A one-dimensional cluster ABC with contact forces

The real line holds one particle A of mass 1, one particle B of mass 9 and a fixed centre C. H = Σpᵢ²/2mᵢ + Σgᵢⱼδ(xᵢ − xⱼ) over three pairs (ħ = 1), where g(AB) = −1, g(AC) = −1 and g(BC) = −4. Is ABC stable, and where is the bottom E of its spectrum?

Decimal bounds, including those on the margin of stability, are rounded outwards (lower ones down, upper ones up). Percentages come from the printed bounds.

A pair of reduced mass μ has the cusp exp(−κ|x|), with κ = −μg: κ(AB) = 1 × 9/10 = 9/10, κ(AC) = 1 × 1 = 1 and κ(BC) = 4 × 9 = 36. So AB is bound at −½ × 9/10 × 1 = −9/20, AC is bound at −½ × 1 × 1 = −1/2 and BC is bound at −½ × 36 × 4 = −72.

Share each particle's kinetic energy equally among its attractive pairs (two for A, two for B), which then have reduced masses μ(AB) = 9/5, μ(AC) = 2 and μ(BC) = 18. That gives E ≥ −Σμg²/2 = −1459/10 = −145.9000.

Barta: E is at least the least Hψ/ψ of any positive ψ. The product ψ of the three cusps cancels every δ, and decays in each gap at the rate a = Σκ of the pairs spanning it. With vᵢ = −∂ᵢ ln ψ/mᵢ, the three orderings up to reflection have
ordering | a | v | Hψ/ψ = −Σ½mv² | probability
ABC | 19/10, 37 | −19/10, −39/10, 0 | −361/200 − 13689/200 = −281/4 | 369/758
ACB | 19/10, 369/10 | −19/10, 0, 41/10 | −361/200 − 15129/200 = −1549/20 | 185/379
BAC | 369/10, 37 | −41/10, −1/10, 0 | −15129/200 − 1/200 = −1513/20 | 19/758
The least value, in ACB, proves E ≥ −1549/20 = −77.4500. The probabilities go as 1/Πa, and averaging gives E ≤ −560161/7580 ≤ −73.8998.

The v need not be a gradient. Squaring ∂ᵢ + mᵢvᵢ proves E ≥ −max Σ½mv² whenever the separation speeds of two neighbours, before and after their exchange, add up to at least −2g: 2 for AB, 2 for AC and 8 for BC. The centre C keeps v = 0. The optimum rounds to this, with v reversed and negated in mirror images.
ordering | v | Σ½mv²
ABC | −2.02, −4, 0 | 74.0402
ACB | −1.92, 0, 4 | 73.8432
BAC | −4.06, −0.08, 0 | 74.1794
In ACB, for instance, AC has 1.92 + 0.08 = 2 with CAB and CB has 4 + 4 = 8 with ABC. Hence E ≥ −74.1794.

For an upper bound, let the rate in a gap depend freely on the two groups that it separates: a = 1.9 for A–BC, 36.5 for B–AC and 37.5 for C–AB.
ordering | probability | v | Σ½mv² | contacts Σga
ABC | 0.4809 | −1.9, −178/45, 0 | 72.21 | −1.9 − 150 = −151.9
ACB | 0.4941 | −1.9, 0, 73/18 | 75.82 | −1.9 − 146 = −147.9
BAC | 0.0250 | −73/18, −1, 0 | 74.51 | −36.5 − 37.5 = −74
The unrounded entries give E ≤ −73.9210, and sums of 3, 8 and 24 such functions give −73.9299, −73.9369 and −73.9374 (0.38 s).

Against E ≤ −73.9374, relative gaps are 97% for shared kinetic energy, 4.8% for Barta and 0.011% for the unrounded v, whose bound is −73.9454 (5 ms). Uncertified, the optimum's multipliers (and the trial state) give probability 0.500 (0.498) to ACB, 0.474 (0.476) to ABC and 0.026 (0.026) to BAC, while ⟨δ⟩ is 1.92 (1.90) for AB, 1.92 (1.92) for AC and 36.01 (36.02) for BC.

Thresholds are −72 for A + BC, −1/2 for B + AC and −9/20 for C + AB. So ABC is stable, by at least 1.9374 and at most 1.9454, against A + BC.